A donor in a square quantum well in a strong magnetic field

A unit charge sits at the origin, and the electron is kept to −0.5 < z < 0.5 by hard walls, with no image forces. In effective atomic units the nonrelativistic electron has H = ½(p + A)² − 100 − 1/r, with A = 100(−y, x, 0), so B = 200, and the lowest Landau level is at 0. In the 3D continuum, enclose E, the lowest level with L_z = −3.

Bounds, including those on constants and percentages, are rounded outwards (lower ones down, upper ones up), as are the least and greatest depths. Gaps and percentages come from the printed numbers.

Binding is measured from the empty well's lowest level, ½π² ≈ 4.934802.

The Landau level n costs 200n. Let Vₙ(z) be the attraction's element between levels 0 and n. A unit charge at the origin has V₀ = 10·[(15 − 18ζ² + 12ζ⁴ − 8ζ⁶)g + 30ζ − 16ζ³ + 8ζ⁵]/48, with ζ = 10·|z| and g = √π exp(ζ²) erfc ζ. That peaks at (5/16)√(100π) ≤ 5.54, where (Vₙ/V₀)² = 1/16, 9/640 and 5/1024 for n = 1, 2, 3, and falls as 1/|z| − 0.02/|z|³. On n ≥ 1, a computed matrix norm gives 1/r ≤ 0.43n√B, so the attraction and E use at most 0.43/√200 + 4.9349/200 ≤ 0.056 of those levels' cost. Completing the square on them puts E between the lowest levels of the 1D wells V₀ and
  W = V₀ + Y/0.944,  Y = Σ Vₙχₙ over all n ≥ 1.
Freezing z gives χₙ = Vₙ/(200n), and Schur's test allows the smoothed χₙ = (200n + ½p_z²)⁻¹Vₙ, taken on the whole line. The table's Y is summed from unrounded Vₙ.
z | axial attraction | V₀ | V₁ | V₂ | frozen Y | smoothed Y
0 | ∞ | 5.54 | 1.38 | 0.66 | 0.011 | 0.0095
0.05 | 20.0 | 5.29 | 1.21 | 0.53 | 0.0082 | 0.0074
0.1 | 10.0 | 4.74 | 0.885 | 0.32 | 0.0042 | 0.0042
0.2 | 5.00 | 3.61 | 0.412 | 0.096 | 8.7e-4 | 9.8e-4
0.4 | 2.50 | 2.24 | 0.106 | 0.011 | 5.6e-5 | 6.4e-5

The nodes of u″ = −q²u, q² = 2(depth + ε), count the levels below ε. Take ε = 0.51 with the frozen W's greatest depth in each step, and ε = 0.85 with V₀'s least. Start from u′(0) = 0, by symmetry, and carry q and u′/u unrounded.
z | greatest | q | final u′/u | least | q | final u′/u
0 to 0.04 | 5.56 | 3.48 | −0.489 | 5.37 | 3.53 | −0.501
0.04 to 0.07 | 5.39 | 3.44 | −0.857 | 5.08 | 3.44 | −0.871
0.07 to 0.09 | 5.1 | 3.35 | −1.10 | 4.85 | 3.38 | −1.12
0.09 to 0.12 | 4.87 | 3.28 | −1.47 | 4.49 | 3.27 | −1.49
0.12 to 0.14 | 4.51 | 3.17 | −1.72 | 4.25 | 3.19 | −1.75
0.14 to 0.17 | 4.27 | 3.09 | −2.12 | 3.92 | 3.09 | −2.15
0.17 to 0.2 | 3.93 | 2.98 | −2.55 | 3.6 | 2.98 | −2.58
0.2 to 0.23 | 3.62 | 2.87 | −3.03 | 3.33 | 2.89 | −3.07
0.23 to 0.28 | 3.34 | 2.77 | −4.04 | 2.93 | 2.75 | −4.08
0.28 to 0.34 | 2.94 | 2.63 | −5.90 | 2.54 | 2.60 | −5.97
0.34 to 0.5 | 2.56 | 2.48 | −1780 | 1.86 | 2.33 | 5190 (after a node)
With 0 and 1 nodes in z > 0, 0.51 ≤ E ≤ 0.85.

With fine steps, and χ₁ to χ_N smoothed and used in the trial f(z)(|0⟩ + Σχₙ|n⟩):
N | lower | upper | gap/binding | seconds
0 | 0.6670 | 0.6715 | 0.11% | 0.1
1 | 0.66729 | 0.66810 | 0.019% | 0.1
3 | 0.66732 | 0.66774 | 0.0098% | 0.1
10 | 0.66732 | 0.66772 | 0.0094% | 0.1
40 | 0.66732 | 0.66771 | 0.0091% | 0.1
Relative gaps use the electron's binding energy at the best upper bound, 4.267092. The adiabatic approximation, which keeps V₀ alone, has its level between 0.67137 and 0.67149. So the fine steps account for a gap of at most 0.0029%, and that approximation misses between 0.085% and 0.098% of the binding.

The adiabatic state has ⟨V₀⟩ ≈ 4.29 and √⟨z²⟩ ≈ 0.176 (uncertified), and rms distance from the axis √(8/200) ≈ 0.200.

Varying the lower wall's z at fixed width:
lower wall's z | lower | upper
0 | 2.84422 | 2.84443
−0.125 | 2.20094 | 2.20124
−0.25 | 1.45196 | 1.45231
−0.375 | 0.87610 | 0.87648
−0.5 | 0.66732 | 0.66771